Two proposed lower bounds for masses 2, 1 and ∞ and charges −1, −3/4 and 2

In the 3D continuum (ħ = 1), three particles with masses 2, 1 and ∞ and charges −1, −3/4 and 2 have
H = p₁²/4 + p₂²/2 + 3/(4r₁₂) − 2/r₁₃ − 3/(2r₂₃).
E is the bottom of the spectrum, with particle 3 fixed.
Test these claims.
(a) 1/r₁₂ ≥ 1/(r₁₃ + r₂₃) ≥ (1/r₁₃ + 1/r₂₃)/4 lowers both attractions by 3/16, so E ≥ −2·(29/16)²/2 − (21/16)²/2.
(b) The exact ground state has ⟨1/r₁₂⟩ ≥ 1/(⟨r₁₃⟩ + ⟨r₂₃⟩), and 1s orbitals have ⟨r⟩ = 3/8 and 1, so E ≥ −41/8 + (3/4)/(3/8 + 1).

Final and intermediate bounds are rounded outwards (lower ones down, upper ones up) unless marked otherwise, with their coefficients rounded in the safe direction. The gap comes from the printed bounds.

1. A trial state. Any state's mean energy bounds E from above. Put r₁₂ = x + y, r₁₃ = x + z, r₂₃ = y + z, with volume r₁₂r₁₃r₂₃ dx dy dz. For the weight exp(−αx − βy − γz), let Π = αβγ. In units of 1/Π³, the overlap (the integral of 1) is 2(α + β + γ)(αβ + αγ + βγ) − 4Π, and the integral of 1/r₁₂ is 2α²β² + (α + β + γ)Π. By parts, ψ = e^(−F) has ⟨p²⟩ = ⟨∇²F⟩/2. Take ψ = exp(−7r₁₃ − 3r₂₃/2).
ψ² has (α, β, γ) = (14, 3, 17), Π = 714 and overlap 2·34·331 − 4·714 = 19652. 1/r₁₂ gives 2·42² + 24276 = 27804, 1/r₁₃ gives 2·238² + 24276 = 137564 and 1/r₂₃ gives 2·51² + 24276 = 29478.
Then p₁² gives 7·137564 = 962948 and p₂² gives (3/2)·29478 = 44217. The kinetic energy is (1/4)·962948 + (1/2)·44217 = 525691/2 and the net attraction is −(3/4)·27804 + 2·137564 + (3/2)·29478 = 298492.
Multiplying the exponents by λ gives ⟨H⟩ ≤ 13.375λ² − 15.188λ. At λ ≈ 0.5678, E ≤ −15.188²/(4·13.375) ≤ −4.311.

2. A bound that holds. Without 3/(4r₁₂) the ground state is exp(−4r₁₃ − 3r₂₃/2), at −4 − 9/8 = −41/8, and the next level is 27/32 higher. The bare ground state has ⟨r₁₂⟩ = 3/8 + 3/3 − (3·4² + 7·4·(3/2) + 3·(3/2)²)/(2·(11/2)³) ≤ 1.085, so by Cauchy–Schwarz 3/(4r₁₂) is at least (3/4)/1.085 times its projector. That lifts this one state and leaves the next level where it is.
E ≥ −41/8 + min((3/4)/1.085, 27/32) = −7697/1736 ≥ −4.434.

3. The claims.
(a) comes to −4.147 (rounded down), and is false: the trial state lies at least 0.164 below it. The second inequality is reversed: at the radii 1/4 and 4/3 its sides are 0.632 and 1.19.
(b) comes to −4.579 (rounded up). That's true, as E ≥ −4.434, but the argument fails. Those radii belong to the bare orbitals, and nothing here bounds the exact state's.

Result: −4.434 ≤ E ≤ −4.311. The gap is 2.9% of the trial state's total binding, 4.311.